Slowest relaxation of a stirred mixture of 3 species

N particles react by
A + B ⇌ A + C, k = 2 forward, 1 back
A + B ⇌ B + C, k = 2 forward, 3 back
A + B ⇌ 2C, k = 8 forward, 6 back
2B ⇌ B + C, k = 2 forward, 1 back
B + C ⇌ 2C, k = 4 forward, 2 back
at rates k·nn′/N, or k·n(n − 1)/N for like reactants. Bound the master equation's least nonzero decay rate Δ, over all compositions, as N → ∞.

All bounds are rounded outwards (lower ones down, upper ones up). The percentage width comes from the printed bounds.

Write dp/dt = −Hp/N. Detailed balance holds at A:B:C = 3:1:2, so H is similar to a sum of positive terms hᵢⱼ, one for each pair of particles. Two particles: H = [[12,−1,0,−3,−12], [−2,1,0,0,0], [0,0,4,−1,0], [−2,0,−4,8,−4], [−8,0,0,−4,16]] on AB,AC,BB,BC,CC; and H = 0 on any other pair. So a pair term has norm at most 24.193.

Upper bounds. The fractions obey a′ = −10ab + 3bc + 6c², b′ = −10ab + ac − 2b² − 3bc + 8c², c′ = 20ab − ac + 2b² − 14c². Near an equilibrium, linear observables are eigenfunctions up to an error of order 1/√N, so each nonzero eigenvalue x of the linearized dynamics is at least Δ. Among the species present, its matrix is minus the Jacobian. For absent species it is instead minus the rate matrix of one such particle in that background, which counts as lost when a reaction leaves two of them. For example, by composition A:B:C,
1:0:0 has [[0,0,0], [0,12,−1], [0,−2,1]], x(x² − 13x + 10) = 0, so Δ ≤ (13 − √129)/2 ≤ 0.8211.
3:1:2 has [[10,24,−27], [8,40,−32], [−18,−64,59]]/6, x(6x² − 109x + 104) = 0, so Δ ≤ 1.011.

Lower bounds. H² sums products of pair terms that coincide (≥ 0), share one particle (T) or are disjoint (R ≥ 0). If T + tR ≥ κH for n particles and some fixed t, averaging over the n-subsets of N particles gives T + tR(n − 3)/(N − 3) ≥ κH(N − 2)/(n − 2). For large N the left side is at most H², so Δ ≥ κ/(n − 2). For n = 3, κ is the least generalized eigenvalue away from the zero mode. On the class of connected states on which H acts:
AAB,AAC,ABB,ABC,ACC,BBB,BBC,BCC,CCC: H = [[24,−2,0,−3,−12,0,0,0,0], [−4,2,0,0,0,0,0,0,0], [0,0,28,−2,0,0,−6,−12,0], [−4,0,−8,21,−6,0,0,−6,−36], [−16,0,0,−6,18,0,0,0,0], [0,0,0,0,0,12,−2,0,0], [0,0,−4,0,0,−12,20,−6,0], [0,0,−16,−2,0,0,−12,32,−12], [0,0,0,−8,0,0,0,−8,48]], T = [[292,−26,12,−51,−162,0,0,18,108], [−52,6,0,6,24,0,0,0,0], [4,0,500,−49,8,36,−120,−348,216], [−68,4,−196,464,−88,0,96,66,−1440], [−216,16,32,−88,178,0,0,24,144], [0,0,4,0,0,108,−40,8,0], [0,0,−80,16,0,−240,320,−168,60], [8,0,−464,22,8,96,−336,848,−672], [32,0,192,−320,32,0,80,−448,1584]], κ = −0.5700
That proves nothing.

Lower bounds on Δ as n grows. Knabe's version uses only the n-particle gap ε and the pair term's norm, and the other columns are κ/(n − 2):
n | largest matrix | gap ε of H ≥ | Knabe (ε − 24.193)/(n − 2) | t = 0 | t = 1 | t = 100 | seconds
3 | 9 | 2.177 | none | fails (≈ −0.57) | fails (≈ −0.57) | fails (≈ −0.57) | 0.01
4 | 14 | 2.583 | none | fails (≈ −0.29) | fails (≈ −0.16) | 0.412 | 0.02
5 | 20 | 2.96 | none | fails (≈ −0.17) | fails (≈ −0.014) | 0.538 | 0.02
7 | 35 | 3.792 | none | fails (≈ −0.056) | 0.137 | 0.692 | 0.03
10 | 65 | 5.38 | none | 0.0185 | 0.277 | 0.790 | 0.04
15 | 135 | 8.954 | none | 0.0704 | 0.450 | 0.8166 | 0.1
25 | 350 | 17.57 | none | 0.108 | 0.654 | 0.8191 | 1

So 0.8191 ≤ Δ ≤ 0.8211, a width of 0.24% of the upper bound. A worst state (uncertified) at n = 25, t = 100 has mean composition 96:<1:4%, against 100:0:0% for the best equilibrium above.